Two-dimensional H in a strip of width 1.5: a lower bound from the local energy, built term by term

An electron moves in the xz plane at distance r from a nucleus of charge 1 fixed at the origin. A hard wall confines it to −0.5 ≤ z ≤ 1. E is the ground-state energy. In atomic units
  H = −∇²/2 + V, with V = −1/r.
A large variational calculation gives E ≈ −0.86727 (computed). The task is to prove a lower bound without a basis set.

The configurations are |z| ≤ r with −0.5 ≤ z ≤ 1. The lowest state is unique and has no nodes, so it is a function of r and z. With Δ = ∇²,
  |∇r|² = 1, |∇z|² = 1, ∇r·∇z = z/r, Δr = 1/r, Δz = 0.

The local energy of φ = exp(−S) is
  W = Hφ/φ = V + ΔS/2 − |∇S|²/2.
For any state ψ of this form, integration by parts gives ⟨ψ|H − W|ψ⟩ = ∫|∇ψ − ψ∇φ/φ|²/2 ≥ 0, so E ≥ inf W (Barta's inequality). Here S must be finite inside the region. It may have cusps, but no kink across a line, which would add a delta function to W. W is concave in the coefficients of S, so optimizing them is a convex problem with one constraint for each configuration, and only a few constraints are active. Adding a multiple of f to S changes W at the rate Δf/2 − ∇S·∇f. It can raise the best bound by at most its coefficient times the sum of these rates, weighted by the active constraints' Lagrange multipliers. Limits are for ε → 0⁺. Where W diverges, the constraint is that its leading coefficient is not negative, and the rates are those of that coefficient. The rates use the printed coefficients. Multipliers and optimized values are only computed. The multipliers add up to 1, apart from those where W diverges, and negligible ones are left out. “Proved” means that W ≥ the bound, with its denominators cleared, was verified rigorously for all configurations by Bernstein subdivision. Proved bounds are rounded down, and the gaps and their percentages come from the bounds and E as printed.

Start with S = αr + βz + γ ln(0.5 + z) + δ ln(1 − z), for which
  W = (α − 2)/(2r) − α²/2 − δ/(2(1 − z)²) − γ/(2(0.5 + z)²) − (β − δ/(1 − z) + γ/(0.5 + z))²/2 − αz(β − δ/(1 − z) + γ/(0.5 + z))/r.
With δ = −0.1, γ = −0.1, β = −0.005 and α = 2, E ≥ −1.99 is proved, which leaves a gap of 1.1 to the computed E.
At the optimum, the active constraints are:
  (1) r = 0.62, z = 0.62 (along +z): multiplier 0.51
  (2) r = 0.136, z = −0.136 (along −z): multiplier 0.49
Constraint (1) lies on r = z, where
  W = (α − 2)/(2z) − δ/(2(1 − z)²) − γ/(2(0.5 + z)²) − (α + β − δ/(1 − z) + γ/(0.5 + z))²/2.

Each new term comes from a scan of simple ones, with constants sized from the variational wave function. Every candidate in turn is added, with all the coefficients roughly optimized, and one is picked by how much of the gap it closes, with a penalty for a long Δf. The other candidates shown are sampled afterwards, favouring those that gain, but leaving out any that beat it or nearly tie. Pairs of the candidates shown are tried too, though some may be skipped. A pair is kept only if it looks clearly better than those tried that include the term picked and have no tiny coefficient. The search also tries dropping a term that it added earlier, or changing any constant in it. These tries are reported only when they are adopted.

Round 1. About 60 candidates are tried for a term ηf, including these:
  f = z²/(0.1 + r), Δf = 2/(0.1 + r) − 5z²/(r(0.1 + r)²) + 2z²/(0.1 + r)³.
  f = z³/(1 + r)², Δf = 6z/(1 + r)² − 14z³/(r(1 + r)³) + 6z³/(1 + r)⁴.
  f = z²/(1 + r), Δf = 2/(1 + r) − 5z²/(r(1 + r)²) + 2z²/(1 + r)³.
  f = z³/r², Δf = 6z/r² − 8z³/r⁴.
  f = r² − z², Δf = 2. It makes ε²W → −2η² at r = 1/ε, z = 0, so η = 0.
  f = 1/(0.5 + r + z), Δf = −1/(r(0.5 + r + z)²) + 4/(0.5 + r + z)³ + 4z/(r(0.5 + r + z)³).
  f = rz, Δf = 3z/r. It makes ε²W → −η²/2 at r = 1/ε, z = 0, so η = 0.
With all the coefficients optimized again:
  f | rates at (1), (2) | weighted sum | best η | bound
  z²/(0.1 + r) | −2.7, −2.3 | −2.5 | −0.21 | −1.70
  z³/(1 + r)² | −0.53, −0.15 | −0.34 | −1.3 | −1.78
  z²/(1 + r) | −1.2, 0.14 | −0.54 | −1.9 | −1.48
  z³/r² | −3.8, 9.5 | 2.7 | 0.013 | −1.95
  1/(0.5 + r + z) | 1.9, −15 | −6.4 | −0.090 | −1.66
Keep z²/(1 + r), so that S = αr + βz + γ ln(0.5 + z) + δ ln(1 − z) + ηz²/(1 + r).
With η = −1.8, δ = −0.85, γ = −1, β = 0.6 and α = 2.13, E ≥ −1.51 is proved, which leaves a gap of 0.64.
At the optimum, the active constraints are:
  (1) r = 0.88, z = 0.36 (at 66° to +z): multiplier 0.61
  (2) r = 0.076, z = −0.076 (along −z): multiplier 0.33
  (3) r = 0.8, z = 0.8 (along +z): multiplier 0.06
  (4) r = 0.5, z = ε − 0.5 (at the wall, along −z): ε²W → −γ²/2 − γ/2, multiplier 0.24
Constraint (2) lies on r = −z, where
  W = (2 − α)/(2z) + η/(1 − z) − δ/(2(1 − z)²) + 5ηz/(2(1 − z)²) + ηz²/(1 − z)³ − γ/(2(0.5 + z)²) − (α − β + δ/(1 − z) − 2ηz/(1 − z) − ηz²/(1 − z)² − γ/(0.5 + z))²/2.

Round 2. About 55 candidates are tried for a term ζf, including these:
  f = rz. It makes ε²W → −ζ²/2 at r = 1/ε, z = 0, so ζ = 0.
  f = ln(1 + r − z), Δf = 1/(r(1 + r − z)) − 2/(1 + r − z)² + 2z/(r(1 + r − z)²).
  f = z³/(0.5 + r)², Δf = 6z/(0.5 + r)² − 14z³/(r(0.5 + r)³) + 6z³/(0.5 + r)⁴.
  f = z³/r².
  f = z/(1 + r), Δf = 2z/(1 + r)³ − 3z/(r(1 + r)²).
  f = ln(0.3 + r − z), Δf = 1/(r(0.3 + r − z)) − 2/(0.3 + r − z)² + 2z/(r(0.3 + r − z)²).
With all the coefficients optimized again:
  f | rates at (1), (2), (3), (4) | weighted sum | best ζ | bound
  ln(1 + r − z) | −0.71, −0.75, 0.63, 0 | −0.64 | −0.34 | −1.33
  z³/(0.5 + r)² | 0.34, −0.35, −3.4, 0 | −0.11 | −0.38 | −1.45
  z³/r² | 0.90, 16, −6.2, 0 | 5.5 | 0.0089 | −1.44
  z/(1 + r) | −0.41, 3.7, −1.9, 0 | 0.86 | 0.52 | −1.12
  ln(0.3 + r − z) | −1.7, −7.9, 2.1, 0 | −3.5 | −0.051 | −1.33
Keep z/(1 + r), so that S = αr + βz + γ ln(0.5 + z) + δ ln(1 − z) + ηz²/(1 + r) + ζz/(1 + r).
With ζ = 0.52, η = −1.4, δ = −0.9, γ = −0.92, β = −0.016 and α = 2.01, E ≥ −1.13 is proved, which leaves a gap of 0.26.
At the optimum, the active constraints are:
  (1) r = 0.273, z = 0.153 (at 56° to +z): multiplier 0.73
  (2) r = 0.31, z = −0.31 (along −z): multiplier 0.12
  (3) r = 0.046, z = −0.046 (along −z): multiplier 0.08
  (4) r = 0.76, z = 0.76 (along +z): multiplier 0.07

Round 3. About 55 candidates are tried for a term κf, including these:
  f = r²/(1 + r), Δf = 4/(1 + r) − 5r/(1 + r)² + 2r²/(1 + r)³.
  f = z³/(0.5 + r)³, Δf = 6z/(0.5 + r)³ − 21z³/(r(0.5 + r)⁴) + 12z³/(0.5 + r)⁵.
  f = z⁴, Δf = 12z².
  f = z⁴/(1 + r)², Δf = 12z²/(1 + r)² − 18z⁴/(r(1 + r)³) + 6z⁴/(1 + r)⁴.
  f = r² − z². It makes ε²W → −2κ² at r = 1/ε, z = 0, so κ = 0.
With all the coefficients optimized again:
  f | rates at (1), (2), (3), (4) | weighted sum | best κ | bound
  r²/(1 + r) | 0.49, −1.1, 1.6, −2.2 | 0.20 | 0.048 | −1.112
  z³/(0.5 + r)³ | 0.62, 1.9, −0.52, −1.9 | 0.51 | 0.16 | −1.056
  z⁴ | 0.13, −0.054, 0.012, −4.0 | −0.19 | −0.11 | −1.100
  z⁴/(1 + r)² | 0.072, −0.098, 0.0099, −1.4 | −0.056 | −0.29 | −1.110
Keep z³/(0.5 + r)³, so that S = αr + βz + γ ln(0.5 + z) + δ ln(1 − z) + ηz²/(1 + r) + ζz/(1 + r) + κz³/(0.5 + r)³.
With κ = 0.16, ζ = 0.63, η = −1.5, δ = −0.9, γ = −0.95, β = −0.08 and α = 2.03, E ≥ −1.066 is proved, which leaves a gap of 0.20.
At the optimum, the active constraints are:
  (1) r = 0.114, z = −0.031 (at 106° to +z): multiplier 0.32
  (2) r = 0.4, z = 0.154 (at 67° to +z): multiplier 0.29
  (3) r = 0.22, z = 0.22 (along +z): multiplier 0.23
  (4) r = 0.73, z = 0.73 (along +z): multiplier 0.08
  (5) r = 0.34, z = −0.34 (along −z): multiplier 0.08

Round 4. About 55 candidates are tried for a term νf, including these:
  f = ln(0.1 + r² − z²), Δf = 2/(0.1 + r² − z²) − 4r²/(0.1 + r² − z²)² + 4z²/(0.1 + r² − z²)².
  f = z²/r, Δf = 2/r − 3z²/r³.
  f = r²/(0.5 + r), Δf = 4/(0.5 + r) − 5r/(0.5 + r)² + 2r²/(0.5 + r)³.
  f = r², Δf = 4. It makes ε²W → −2ν² at r = 1/ε, z = 0, so ν = 0.
With all the coefficients optimized again:
  f | rates at (1), (2), (3), (4), (5) | weighted sum | best ν | bound
  ln(0.1 + r² − z²) | 3.2, −6.4, 10, 10, 10 | 3.1 | 0.013 | −1.021
  z²/r | 7.3, 1.9, −4.0, −4.5, −7.8 | 0.98 | no gain (meaning under about 1% of what is left to gain)
  r²/(0.5 + r) | 1.8, −0.084, 0.94, −2.4, −2.7 | 0.36 | 0.071 | −1.038
Keep ln(0.1 + r² − z²), so that S = αr + βz + γ ln(0.5 + z) + δ ln(1 − z) + ηz²/(1 + r) + ζz/(1 + r) + κz³/(0.5 + r)³ + ν ln(0.1 + r² − z²).
With ν = 0.013, κ = 0.24, ζ = 0.74, η = −1.4, δ = −0.91, γ = −0.943, β = −0.209 and α = 2.006, E ≥ −1.026 is proved, which leaves a gap of 0.16.

In all, S = 2.006r − 0.209z − 0.943 ln(0.5 + z) − 0.91 ln(1 − z) − 1.4z²/(1 + r) + 0.74z/(1 + r) + 0.24z³/(0.5 + r)³ + 0.013 ln(0.1 + r² − z²)
gives E ≥ −1.026. The gap is 14% of the first one. Optimized, all the terms give −1.021, and leaving out one that was added earlier would give:
  without z²/(1 + r): −1.53
  without z/(1 + r): −1.44
  without z³/(0.5 + r)³: −1.12